Kambe's coupling scheme for a Heisenberg magnet on the complete graph of five sites

Site i has spin sᵢ and spin vector Sᵢ (ħ = 1). Find the lowest eigenvalue E₀, and the fields h at which the magnetization jumps when −hΣᵢ Sᵢᶻ is added, for
  (a) H = S₁·S₂ + S₁·S₃ + 3S₁·S₄ + 3S₁·S₅ − S₂·S₃ + 3S₂·S₄ + 3S₂·S₅ + 3S₃·S₄ + 3S₃·S₅ − 2S₄·S₅, with all spins 1/2
  (b) H = 4S₁·S₂ + 4S₁·S₃ + 3S₁·S₄ + 3S₁·S₅ + 3S₂·S₃ + 3S₂·S₄ + 3S₂·S₅ + 3S₃·S₄ + 3S₃·S₅ + S₄·S₅, with all spins 3/2
  (c) H = 4S₁·S₂ + 4S₁·S₃ + S₁·S₄ + S₁·S₅ + 2S₂·S₃ + S₂·S₄ + S₂·S₅ + S₃·S₄ + S₃·S₅ + 2S₄·S₅, with all spins 3/2
  (d) H = 5S₁·S₂ + 5S₁·S₃ + S₁·S₄ + S₁·S₅ + 6S₂·S₃ + S₂·S₄ + S₂·S₅ + S₃·S₄ + S₃·S₅ + S₄·S₅, with all spins 1/2

(a) Let A = S₂ + S₃, B = S₁ + A, C = S₄ + S₅, S = B + C. Then
  H = −S₂·S₃ + S₁·A − 2S₄·S₅ + 3B·C = −A² − B² − (5/2)C² + (3/2)S² + 15/8.
These squares commute, a group of spin p has the square p(p + 1), and only the triangle rule ties their spins. For each spin of each group, keep the least sum of the terms within it, with the spins of its two parts that reach it:
  For A, spin 0 gives 0; 1 gives −2
  For B, spin 1/2 from (1/2, 1) gives −2 − 3/4 = −11/4; 3/2 from (1/2, 1) gives −2 − 15/4 = −23/4
  For C, spin 0 gives 0; 1 gives −5
  For S, spin 1/2 from (3/2, 1) gives −23/4 − 5 + 9/8 = −77/8; 3/2 from (3/2, 1) gives −23/4 − 5 + 45/8 = −41/8; 5/2 from (3/2, 1) gives −23/4 − 5 + 105/8 = 19/8

So E₀ = −77/8 + 15/8 = −31/4, at total spin 1/2. Every square is at its own optimum. The slopes of the lower convex hull of the last line are the fields: the magnetization jumps to 3/2 at h = 9/2 and to 5/2 at h = 15/2.

(b) With the same groups,
  H = 3S₂·S₃ + 4S₁·A + S₄·S₅ + 3B·C = −(1/2)A² + (1/2)B² − C² + (3/2)S² − 45/2.
The least partial sums are
  For A, spin 0 gives 0; 1 gives −1; 2 gives −3; 3 gives −6
  For B, spin 1/2 from (3/2, 2) gives −3 + 3/8 = −21/8; 3/2 from (3/2, 3) gives −6 + 15/8 = −33/8; 5/2 from (3/2, 3) gives −6 + 35/8 = −13/8; 7/2 from (3/2, 3) gives −6 + 63/8 = 15/8; 9/2 from (3/2, 3) gives −6 + 99/8 = 51/8
  For C, spin 0 gives 0; 1 gives −2; 2 gives −6; 3 gives −12
  For S, spin 1/2 from (5/2, 3) gives −13/8 − 12 + 9/8 = −25/2; 3/2 from (3/2, 3) gives −33/8 − 12 + 45/8 = −21/2; 5/2 from (3/2, 3) gives −33/8 − 12 + 105/8 = −3; 7/2 from (3/2, 3) gives −33/8 − 12 + 189/8 = 15/2; 9/2 from (3/2, 3) gives −33/8 − 12 + 297/8 = 21; 11/2 from (5/2, 3) gives −13/8 − 12 + 429/8 = 40; 13/2 from (7/2, 3) gives 15/8 − 12 + 585/8 = 63; 15/2 from (9/2, 3) gives 51/8 − 12 + 765/8 = 90

So E₀ = −25/2 − 45/2 = −35, at total spin 1/2. Minimizing each square separately would give −39, 11% too low. The magnetization jumps to 3/2 at h = 2, to 5/2 at h = 15/2, to 7/2 at h = 21/2, to 9/2 at h = 27/2, to 11/2 at h = 19, to 13/2 at h = 23 and to 15/2 at h = 27.

(c) With the same groups,
  H = 2S₂·S₃ + 4S₁·A + 2S₄·S₅ + B·C = −A² + (3/2)B² + (1/2)C² + (1/2)S² − 45/2.
The least partial sums are
  For A, spin 0 gives 0; 1 gives −2; 2 gives −6; 3 gives −12
  For B, spin 1/2 from (3/2, 2) gives −6 + 9/8 = −39/8; 3/2 from (3/2, 3) gives −12 + 45/8 = −51/8; 5/2 from (3/2, 3) gives −12 + 105/8 = 9/8; 7/2 from (3/2, 3) gives −12 + 189/8 = 93/8; 9/2 from (3/2, 3) gives −12 + 297/8 = 201/8
  For C, spin 0 gives 0; 1 gives 1; 2 gives 3; 3 gives 6
  For S, spin 1/2 from (3/2, 1) gives −51/8 + 1 + 3/8 = −5; 3/2 from (3/2, 0) gives −51/8 + 15/8 = −9/2; 5/2 from (3/2, 1) gives −51/8 + 1 + 35/8 = −1; 7/2 from (3/2, 2) gives −51/8 + 3 + 63/8 = 9/2; 9/2 from (3/2, 3) gives −51/8 + 6 + 99/8 = 12; 11/2 from (5/2, 3) gives 9/8 + 6 + 143/8 = 25; 13/2 from (7/2, 3) gives 93/8 + 6 + 195/8 = 42; 15/2 from (9/2, 3) gives 201/8 + 6 + 255/8 = 63

So E₀ = −5 − 45/2 = −55/2, at total spin 1/2. Minimizing each square separately would give −33, 20% too low. The magnetization jumps to 3/2 at h = 1/2, to 5/2 at h = 7/2, to 7/2 at h = 11/2, to 9/2 at h = 15/2, to 11/2 at h = 13, to 13/2 at h = 17 and to 15/2 at h = 21.

(d) With the same groups,
  H = 6S₂·S₃ + 5S₁·A + S₄·S₅ + B·C = (1/2)A² + 2B² + (1/2)S² − 57/8.
The least partial sums are
  For A, spin 0 gives 0; 1 gives 1
  For B, spin 1/2 from (1/2, 0) gives 3/2; 3/2 from (1/2, 1) gives 1 + 15/2 = 17/2
  For C, spin 0 gives 0; 1 gives 0
  For S, spin 1/2 from (1/2, 0) gives 3/2 + 3/8 = 15/8; 3/2 from (1/2, 1) gives 3/2 + 15/8 = 27/8; 5/2 from (3/2, 1) gives 17/2 + 35/8 = 103/8

So E₀ = 15/8 − 57/8 = −21/4, at total spin 1/2. Every square is at its own optimum. The magnetization jumps to 3/2 at h = 3/2 and to 5/2 at h = 19/2.